Orientation of bromotrichloromethane in 400 kV/cm and 80 GW/cm²

Treat bromotrichloromethane (SMILES ClC(Cl)(Cl)Br) as a rigid symmetric top with B = 1.131 GHz. A static field of 400 kV/cm acts on its dipole of 0.11 D, and a nonresonant laser of 80 GW/cm², polarized along that field, acts on its polarizability anisotropy of 1.2 Å³ (B3LYP/def2-SVPD). The coupling is 0.5034 GHz per D·kV/cm and 0.3163 GHz per Å³·GW/cm². In units of B, rounded, with constants dropped and nuclear spin ignored,

H = J² − 19.6 cos θ − 26.8 cos²θ,

where θ is the angle between axis and field. The angular momentum J has projection M = 1 on the field and K = −2 on the axis. Bound the lowest energy E in this sector, and its ⟨cos θ⟩. All claims are about this model, not about experiment.

Bounds, including derived ones and the tabulated min U and max U, are rounded outwards (lower ones down, upper ones up). Slacks come from the printed numbers.

Put c = cos θ and write the state's θ dependence as (1 − c)^(3/2)(1 + c)^(1/2)f(c). Then H takes f to −(1 − c²)f″ + (2 + 6c)f′ + (6 − 19.6c − 26.8c²)f. Dropping the derivatives gives E ≥ −40.40, from c = 1. The field-free state f = 1 has ⟨c⟩ = −1/3 and ⟨c²⟩ = 5/21, so E ≤ 6.153.

For f = exp(∫W dc) the local energy is

U = 6 − 19.6c − 26.8c² + (2 + 6c)W − (1 − c²)(W′ + W²),

and Barta's inequalities put E between its least and greatest values on [−1, 1]. The least is concave in W, so finding a good polynomial W is a convex problem.

W = 3.3 gives U = 1.71 + 0.2c − 15.91c², with minima −14.4 at c = −1 and −14.0 at c = 1.

W = 3 + 2.2c gives U = 0.8 − 10.4c − 7.24c² + 13.2c³ + 4.84c⁴, with minima −4.40 at c = −1 and −4.57 at c = 0.61.

W = 3.608 + 1.985c − 1.003c² gives U ≈ −1.7867 − 6.2998c + 1.4041c² + 10.2817c³ − 4.3034c⁴ − 3.9819c⁵ + 1.006c⁶, with minima −3.680 at c = −1, −3.684 at c = 0.53 and −3.680 at c = 1.

In the table, Ritz's upper bound uses a polynomial f of one degree more than W. Degree 25 gives E ≤ −3.44753157, which is 9.60 below the field-free state's energy. Slack is the distance from min U up to that bound, relative to 9.60. The moments are those of the dual optimum, an uncertified distribution on the lowest points of U.

degree of W | min U | slack | max U | Ritz | ⟨c⟩ | ⟨c²⟩ | time
0 | −15 | 120% | 1.8 | 4.1 | −0.333 | 1.000 | 30 ms
1 | −4.6 | 12% | 3.1 | 0.2 | 0.479 | 0.437 | 40 ms
2 | −3.69 | 2.5% | 0.4 | −2.0 | 0.556 | 0.391 | 70 ms
3 | −3.472 | 0.25% | −2.1 | −3.08 | 0.576 | 0.381 | 90 ms
5 | −3.44805 | 0.0054% | −1.8 | −3.437 | 0.578 | 0.381 | 200 ms
7 | −3.44764 | 0.0011% | 0.4 | −3.447443 | 0.578 | 0.381 | 300 ms
10 | −3.4475400 | 8.8×10⁻⁵% | −3.351 | −3.44753155 | 0.578 | 0.381 | 400 ms

The state of degree 25 has ⟨c⟩ = 0.578 and ⟨c²⟩ = 0.381. Altogether −3.4475400 ≤ E ≤ −3.44753157, or about −3.899 GHz for bromotrichloromethane. Barta's lower bound is closer than Ritz's upper one at degree 1, 2, 3 and 5. The constant W = 19.6/6 would make U flat, and the bound exact, if the cos²θ coupling were W² ≈ 10.7 in place of 26.8.

E is concave in the coupling x = 19.6 of cos θ, with slope −⟨cos θ⟩. Lower bounds on either side (each from its own W), with the Ritz bound at x (rounded up), therefore enclose the slope. W of degree 0 gives E ≥ −25 at x = −10.4 and E ≥ −24 at 49.6, so (−25 + 3)/30 ≤ ⟨cos θ⟩ ≤ (−3 + 24)/30, or −0.8 ≤ ⟨cos θ⟩ ≤ 0.7. W of degree 1 gives E ≥ −0.5 at x = 9.6 and E ≥ −9.7 at 29.6, so (−0.5 + 3.4)/10 ≤ ⟨cos θ⟩ ≤ (−3.4 + 9.7)/10, or 0.29 ≤ ⟨cos θ⟩ ≤ 0.63. W of degree 10 gives E ≥ −3.430202 at x = 19.57 and E ≥ −3.464886 at 19.63, so (−3.430202 + 3.447531)/0.03 ≤ ⟨cos θ⟩ ≤ (−3.447531 + 3.464886)/0.03, or 0.57763 ≤ ⟨cos θ⟩ ≤ 0.57850. The mean dipole of bromotrichloromethane along the field is between 0.063539 and 0.063635 D.

Gaps and ratios use the printed bounds unless stated. Intermediate decimals and uncertified values are each rounded from full precision. The final lower bound is the table's at degree 10.